Quantum Max Cut on a 4-regular triangle-free graph with 13 vertices and 26 edges, with weights

On 13 qubits, hᵢⱼ = (1 − SWAPᵢⱼ)/2 projects on a singlet. Bound the top eigenvalue λ of Σ w hᵢⱼ over the 26 edges:
w = 3 on 1–2, 1–4, 2–3, 3–13, 4–5, 5–6, 6–7, 7–8, 8–11, 9–10, 9–12, 10–11, 12–13
w = 2 on 1–6, 1–13, 2–5, 2–12, 3–4, 3–9, 4–7, 5–8, 6–11, 7–10, 8–9, 10–13, 11–12

Bounds are rounded outwards (lower ones down, upper ones up). Percentages come from the printed bounds, and the share of λ that the matching achieves is rounded down.

Any state's score bounds λ from below. A maximum cut, {1,3,5,7,9,11,13} | {2,4,6,8,10,12}, misses 1–13, 2–12, 3–9, 3–13, and scores 56/2 as a product state. Singlets on the matching 2–3, 4–5, 6–7, 8–11, 9–10, 12–13 leave 1/4 on the other edges, and score 18 + 47/4 = 29.75.

From above, a star of d edges has Σh ≤ (d+1)/2, so the positive parts of 2⟨h⟩ − 1 form a fractional matching. Its dual, yᵢ + yⱼ ≥ w with y = 3/2 on every vertex, gives λ ≤ (65 + 19.5)/2 = 42.25.

Squares of Hermitian operators are nonnegative, and expand by h² = h and {hᵢⱼ, hᵢₖ} = (hᵢⱼ + hᵢₖ − hⱼₖ)/2. Images are under the 26 symmetries generated by (2 4)(3 5)(6 13)(7 12)(8 9)(10 11) and (1 2 3 13 12 9 10 11 8 7 6 5 4).
  (10 − 5(h₁,₂ + h₁,₄) − 3(h₁,₆ + h₁,₁₃))² = 100 − 47.5(h₁,₂ + h₁,₄) − 31.5(h₁,₆ + h₁,₁₃) − 12.5h₂,₄ − 7.5(h₂,₆ + h₂,₁₃ + h₄,₆ + h₄,₁₃) − 4.5h₆,₁₃, weight 3, 13 images
The weighted sum is ≥ 0, with constant 13×3×100 = 3900. Dropping non-edges, each coefficient of −h should reach 95w:
  13 edges like 1–2: 2×3×47.5 = 285
  13 edges like 1–6: 2×3×31.5 = 189, short by 1 each
Since h ≤ 1, λ ≤ (3900 + 13)/95 < 41.1895.

Diagonalization certifies 37.8358 ≤ λ ≤ 37.8359. Measured from the lower end, the stars are 12% off and these squares 8.9%. At level k of a hierarchy, a semidefinite program finds the best sum of squares of degree-k polynomials in Paulis or swaps:
  Pauli level 1 (6 moments): λ ≤ 59.2461, 57% off
  swap level 1 (111 moments): λ ≤ 39.3841, 4.1% off
  Pauli level 2 (111 moments, 0.2 s): λ ≤ 38.9496, 2.9% off

Uncertified ⟨h⟩ at swap level 1 (in brackets, one of several top eigenstates, symmetrized), for one edge of each symmetry class: 0.68 (0.65) on 1–2, 0.50 (0.48) on 1–6. The relaxation puts 24.360 on the 78 pairs within {1…13}, where a total spin ≥ 1/2 allows (13 − 1)(13 + 3)/8 = 24. That constraint alone gives 38.8973, closing 31% of the gap.

Total spin 13/2 scores 0. For each lower total spin S, the top eigenvalue, and its bound from swap level 1 with ⟨hS²⟩ = S(S+1)⟨h⟩ imposed:
  S = 11/2, irrep [12,1], dimension 13 − 1 = 12: 9.410; bound 9.794
  S = 9/2, irrep [11,2], dimension 78 − 13 = 65: 17.870; bound 19.023
  S = 7/2, irrep [10,3], dimension 286 − 78 = 208: 24.937; bound 26.735
  S = 5/2, irrep [9,4], dimension 715 − 286 = 429: 30.608; bound 32.415
  S = 3/2, irrep [8,5], dimension 1287 − 715 = 572: 34.907; bound 36.467
  S = 1/2, irrep [7,6], dimension 1716 − 1287 = 429: 37.836; bound 38.884
Only S = 1/2 has a bound reaching λ.

By the printed squares alone, the matching achieves 29.75/41.1895 ≥ 72.2% of λ. With an integral matching the star formula would read (65 + 18)/2 = 41.5, and the squares prove that too.